How small can Th⁵⁰⁺ be?

Th⁵⁰⁺ (zirconium-like thorium) has 40 electrons and a fixed nucleus, with H = Σᵢ(−½∇ᵢ² − 90/rᵢ) + W (continuum, nonrelativistic, atomic units), where W sums 1/rᵢⱼ over 780 pairs. What do bounds on energies prove about ⟨Σrᵢ⟩, ⟨Σrᵢ²⟩ and ⟨Σ1/rᵢ²⟩ in an exact ground state, of energy E?

Bounds are rounded outwards (lower ones down, upper ones up), as are the two percentages that pin ⟨Σ1/rᵢ²⟩. The gap and percentages come from the printed numbers.

The Hartree–Fock determinant [Kr] 4d⁴ ⁵D gives E ≤ −22575. So for an observable A and any number t, a lower bound L on H + tA gives, in the ground state, t⟨A⟩ ≥ L − E ≥ L + 22575. Smearing the 40 electrons to Gaussians of width s lowers their repulsion, and their difference from a screening charge (charges q shaped like exp(−r²/a²)) has a positive Coulomb energy. Dropping that square gives Onsager's inequality W ≥ Σᵢu(rᵢ) − D, with u(r) = maxₛ[Σq erf(r/√(a² + s²))/r − 1/(√(2π)s)] and D = ΣΣqq′/√(π(a² + a′²)). That leaves independent electrons, whose lowest levels we add up. At t = 0, (q, a) = (1.7, 0.016), (6.2, 0.047), (17, 0.12), (15.1, 0.29) gives D ≤ 4486.77 (the unrounded sum of self-energies near 72.1, 326, 961, 314 and cross terms near 240, 269, 99.7, 923, 360, 923). At a few radii, with one term for each Gaussian and the smeared electron's self-energy last, adding the terms as rounded:

r | best s | u(r) | screened charge 90 − ru
0.01 | 0.011 | 91 + 143 + 159 + 59 − 36 = 416 | 85.8
0.02 | 0.014 | 69 + 135 + 157 + 59 − 28 = 392 | 82.2
0.05 | 0.023 | 33.6 + 102.1 + 148.7 + 58.0 − 17.3 = 325.1 | 73.7
0.1 | 0.037 | 17.0 + 60.9 + 125.8 + 56.1 − 10.8 = 249.0 | 65.1
0.2 | 0.067 | 8.5 + 31.0 + 81.6 + 49.7 − 6.0 = 164.8 | 57.0
0.5 | 0.19 | 3.40 + 12.40 + 33.94 + 28.95 − 2.10 = 76.59 | 51.7
1 | 0.43 | 1.70 + 6.19 + 16.97 + 15.00 − 0.93 = 38.93 | 51.1

Lower bounds on the filled levels of −½∇² − 90/r + u are 1s² −3651.16, 2s² −713.95, 2p⁶ −695.33, 3s² −247.47, 3p⁶ −238.44, 3d¹⁰ −221.39, 4s² −117.89, 4p⁶ −113.71, 4d⁴ −106.12, so E ≥ −18384.20 − 4486.77 ≥ −22871. That gap, 296 or 1.3% of the upper bound's size, gets divided by t, so t can't be small, while a large t distorts the atom.

The virial theorem puts the kinetic energy at T ≤ 22871. Hardy's inequality gives ⟨Σ1/rᵢ²⟩ ≤ 8T ≤ 182968. Filling oscillator shells, 2 × 1.5 + 6 × 2.5 + 12 × 3.5 + 20 × 4.5 = 150, gives ⟨Σrᵢ²⟩ ≥ 150²/2T ≥ 0.49. Filling hydrogenic ones gives ⟨Σ1/rᵢ⟩ ≤ 2√((2/2 + 8/8 + 18/18 + 12/32)T) ≤ 556, so ⟨Σrᵢ⟩ ≥ 40²/556 ≥ 2.87. Adding tA to the one-electron potential, and refitting the screening, gives, around the best t:

A | t | L | ⟨A⟩
Σ1/rᵢ² | −0.015 | −23559 | ≤ 65600
Σ1/rᵢ² | −0.03 | −24354 | ≤ 59300
Σ1/rᵢ² | −0.07 | −27353 | ≤ 68258
Σ1/rᵢ² | 0.02 | −22080 | ≥ 24750
Σ1/rᵢ² | 0.05 | −21086 | ≥ 29780
Σ1/rᵢ² | 0.1 | −19777 | ≥ 27980
Σrᵢ | 200 | −21514 | ≥ 5.30
Σrᵢ | 500 | −19696 | ≥ 5.75
Σrᵢ | 1000 | −17065 | ≥ 5.51
Σrᵢ² | 300 | −22353 | ≥ 0.74
Σrᵢ² | 700 | −21781 | ≥ 1.13
Σrᵢ² | 1500 | −20957 | ≥ 1.07

With the term 700r², (q, a) = (1.6, 0.016), (5.5, 0.044), (16.8, 0.12), (16, 0.2) gives D ≤ 4994.73 and, per electron, the lower bounds 1s² −3634.61, 2s² −693.04, 2p⁶ −675.46, 3s² −212.37, 3p⁶ −204.94, 3d¹⁰ −191.64, 4s² −43.66, 4f¹⁰ −41.94, so H + tA ≥ −16785.56 − 4994.73 ≥ −21781. Hence ⟨Σrᵢ²⟩ ≥ (−21781 + 22575)/700 ≥ 1.13. Compared with t = 0, this filling has 10 more in 4f, with 6 fewer in 4p and 4 fewer in 4d.

With the term 500r, (q, a) = (1.6, 0.016), (4.8, 0.042), (15.6, 0.11), (18, 0.18) gives D ≤ 5256.46 and, per electron, the lower bounds 1s² −3614.52, 2s² −652.36, 2p⁶ −638.75, 3s² −147.01, 3p⁶ −141.81, 3d¹⁰ −133.19, 4f¹² 33.68, so H + tA ≥ −14438.88 − 5256.46 ≥ −19696. Hence ⟨Σrᵢ⟩ ≥ (−19696 + 22575)/500 ≥ 5.75.

The term −0.03/r² lowers the effective l of s states to √(¼ − 0.06) − ½ = −0.064. Then (q, a) = (1.5, 0.014), (5.5, 0.042), (16.1, 0.11), (16.7, 0.27) gives D ≤ 4532.69 and, per electron, the lower bounds 1s² −4213.63, 2s² −773.66, 2p⁶ −711.70, 3s² −261.70, 3p⁶ −242.38, 3d¹⁰ −223.40, 4s² −122.77, 4p⁶ −115.14, 4d⁴ −106.89, so H + tA ≥ −19820.40 − 4532.69 ≥ −24354. Hence ⟨Σ1/rᵢ²⟩ ≤ (−24354 + 22575)/(−0.03) ≤ 59300.

For comparison, per electron in the determinant's (not canonical) orbitals:

subshell | ⟨1/r²⟩ | ⟨r⟩ | ⟨r²⟩
1s | 16033 | 0.0168 | 0.000377
2s | 1818 | 0.0703 | 0.00579
2p | 607 | 0.0593 | 0.00425
3s | 438 | 0.173 | 0.0339
3p | 146 | 0.164 | 0.0309
3d | 85.1 | 0.142 | 0.0234
4s | 146 | 0.339 | 0.129
4p | 48.7 | 0.335 | 0.127
4d | 28.1 | 0.322 | 0.118
sum over all 40 | 42644 | 7.26 | 2.02

So ⟨Σ1/rᵢ²⟩, of which 1s supplies 75%, is pinned between 69% and 140% of the determinant's value. The bound on ⟨Σrᵢ⟩ reaches 79% (from T alone, 40%), and that on ⟨Σrᵢ²⟩, of which 4p supplies 38%, reaches 56% (from T alone, 24%). Neither gets an upper bound, since for t < 0 the energy is unbounded below.